Forces and potentials from energy bounds for ¹A′ and ³A′ in LiHeH⁴⁺ (triangle with sides R and 3R/2 at 120°, R = 1.25 bohr)

Two electrons move in the continuum around fixed nuclei: He is a distance R from Li and H is 3R/2 from it, at an angle of 120°, where R = 1.25. In atomic units Ĥ = h₁ + h₂ + 1/r₁₂, with h = −∇²/2 − 2/r_He − 3/r_Li − 1/r_H. Energies omit the nuclear repulsion, 6/1.25 + 3/1.875 + 2/2.724 ≈ 7.134. The point group is Cs, with He at (1.03, 0, 0), Li at (−0.18, −0.33, 0) and H at (−1.51, 0.99, 0). In each of the sectors ¹A′ (totally symmetric) and ³A′, the levels are E₀ ≤ E₁ ≤ …, with each multiplet counted once. What does an enclosure of E₀ prove about the exact state?

Bounds are rounded outwards (lower ones and ρ down, upper ones up), and the factor 2λ + 2c − s is rounded up. Relative widths come from the printed numbers.

Certified lower bounds on the levels of h include −6.700 (1a′), −4.425 (2a′), −3.061 (3a′) and −2.618 (4a′). Their sums bound the levels of Ĥ, as the repulsion is positive. Bazley's projection, 1/r₁₂ ≥ (Q r₁₂ Q)⁻¹ with Q spanned by the pairs of 22 orbitals, restores part of it:

sector | some low configurations without repulsion | Bazley's E₀ ≥ | Bazley's E₁ ≥
¹A′ | (1a′)² −13.400, 1a′ 2a′ −11.125, 1a′ 3a′ −9.761 | −11.887 | −10.116
³A′ | 1a′ 2a′ −11.125, 1a′ 3a′ −9.761, 1a′ 4a′ −9.318 | −10.354 | −9.083

A normalized ψ of K correlated Gaussians has λ = ⟨Ĥ⟩ and r = (Ĥ − λ)ψ. Even with half its kinetic energy, h is certified to stay above −12.1. So with T the electrons' kinetic energy and any s > 0, Ĥ + c ≥ (T + s)/2 for c = 24.2 + s/2. Given ρ ≤ E₁ and μ ≥ ⟨r|(Ĥ + c)⁻¹|r⟩, the weighted Temple inequality bounds λ − E₀ by ε = μ(ρ + c)/(ρ − λ). Where Bazley's bound on E₀ is closer, ε is the distance to that. The part χ of ψ orthogonal to the exact state lies above ρ and has ⟨χ|Ĥ − E₀|χ⟩ ≤ ε, so ‖χ‖² ≤ b = ε/(ρ − λ) and ⟨χ|T|χ⟩ ≤ τ = 2ε + (2λ + 2c − s)b. By hydrogen's inequality ⟨χ|1/r|χ⟩ ≤ ‖χ‖‖∇χ‖, its 1/r₁₂ is at most √(bτ), and its Σ1/r over both electrons twice that. For an operator A ≥ 0, √⟨A⟩ obeys the triangle inequality, so the exact mean lies between the two values (√⟨ψ|A|ψ⟩ ± √⟨χ|A|χ⟩)², once the larger is divided by 1 − b. Each step is rounded outwards, with μ covering the rounding of λ, and each ± has one more unit in its last digit for the rounding of the root before it.

¹A′ has ρ = −10.116, s = 5 and c = 26.7. Some smaller bases give:

K | λ | μ | ε | b | τ | √(T in ψ) ± √τ | exact T
32 | −11.7639 | 0.00293 | 0.0295 | 0.0180 | 0.507 | 2.648 ± 0.714 | [3.7, 11.6]
64 | −11.76501 | 0.000343 | 0.00345 | 0.00210 | 0.0592 | 2.648 ± 0.245 | [5.7, 8.4]
128 | −11.765128 | 3.00×10⁻⁵ | 0.000302 | 0.000184 | 0.00519 | 2.6482 ± 0.0722 | [6.63, 7.41]

At K = 256 (30 s), λ = −11.7651381 and μ = 3.79×10⁻⁶. Rounding up, ε = 0.0000382, b = 0.0000382/1.6491381 = 2.32×10⁻⁵, τ = 2·0.0000382 + 24.87·2.32×10⁻⁵ = 0.000654 and √(bτ) = 0.000124.

A | mean in ψ | its root ± √(bound in χ) | exact mean | relative width
T | 7.01299 | 2.6482 ± 0.0257 | [6.87, 7.15] | 4.0%
1/r₁₂ | 1.45556 | 1.2065 ± 0.0113 | [1.428, 1.484] | 3.8%
Σ1/r_He | 1.99572 | 1.4127 ± 0.0159 | [1.951, 2.041] | 4.5%
Σ1/r_Li | 5.07223 | 2.2522 ± 0.0159 | [5.00, 5.15] | 3.0%
Σ1/r_H | 1.02553 | 1.0127 ± 0.0159 | [0.993, 1.059] | 6.4%

³A′ has ρ = −9.083, s = 5 and c = 26.7. Some smaller bases give:

K | λ | μ | ε | b | τ | √(T in ψ) ± √τ | exact T
32 | −10.3368 | 0.00281 | 0.0172 | 0.0138 | 0.418 | 2.725 ± 0.648 | [4.3, 11.6]
64 | −10.33789 | 0.000369 | 0.00519 | 0.00414 | 0.126 | 2.725 ± 0.356 | [5.6, 9.6]
128 | −10.338029 | 4.05×10⁻⁵ | 0.000569 | 0.000454 | 0.0138 | 2.725 ± 0.119 | [6.7, 8.1]

At K = 256 (31 s), λ = −10.3380437 and μ = 5.65×10⁻⁶. Rounding up, ε = 0.0000794, b = 0.0000794/1.2550437 = 6.33×10⁻⁵, τ = 2·0.0000794 + 27.73·6.33×10⁻⁵ = 0.00192 and √(bτ) = 0.000349.

A | mean in ψ | its root ± √(bound in χ) | exact mean | relative width
T | 7.42565 | 2.7250 ± 0.0440 | [7.18, 7.67] | 6.6%
1/r₁₂ | 0.76259 | 0.8733 ± 0.0188 | [0.730, 0.796] | 8.7%
Σ1/r_He | 2.97235 | 1.7241 ± 0.0266 | [2.88, 3.07] | 6.4%
Σ1/r_Li | 3.88872 | 1.9720 ± 0.0266 | [3.78, 4.00] | 5.7%
Σ1/r_H | 0.91543 | 0.9568 ± 0.0266 | [0.86, 0.97] | 12%

The total energy E is E₀ ∈ [λ − ε, λ] plus the centres' own [7.1341, 7.1342]. The virial theorem gives the force on a uniform stretch, −R dE/dR = E + ⟨T⟩:

state | E | E + ⟨T⟩ | dE/dR | the frame tends to
¹A′ | [−4.6311, −4.6309] | [2.2389, 2.5191] | [−2.02, −1.79] | expand
³A′ | [−3.2041, −3.2038] | [3.9759, 4.4662] | [−3.58, −3.18] | expand

The exact means are ordered as follows.
T: ¹A′ < ³A′
1/r₁₂: ³A′ < ¹A′
Σ1/r_He: ¹A′ < ³A′
Σ1/r_Li: ³A′ < ¹A′
Σ1/r_H: ³A′ < ¹A′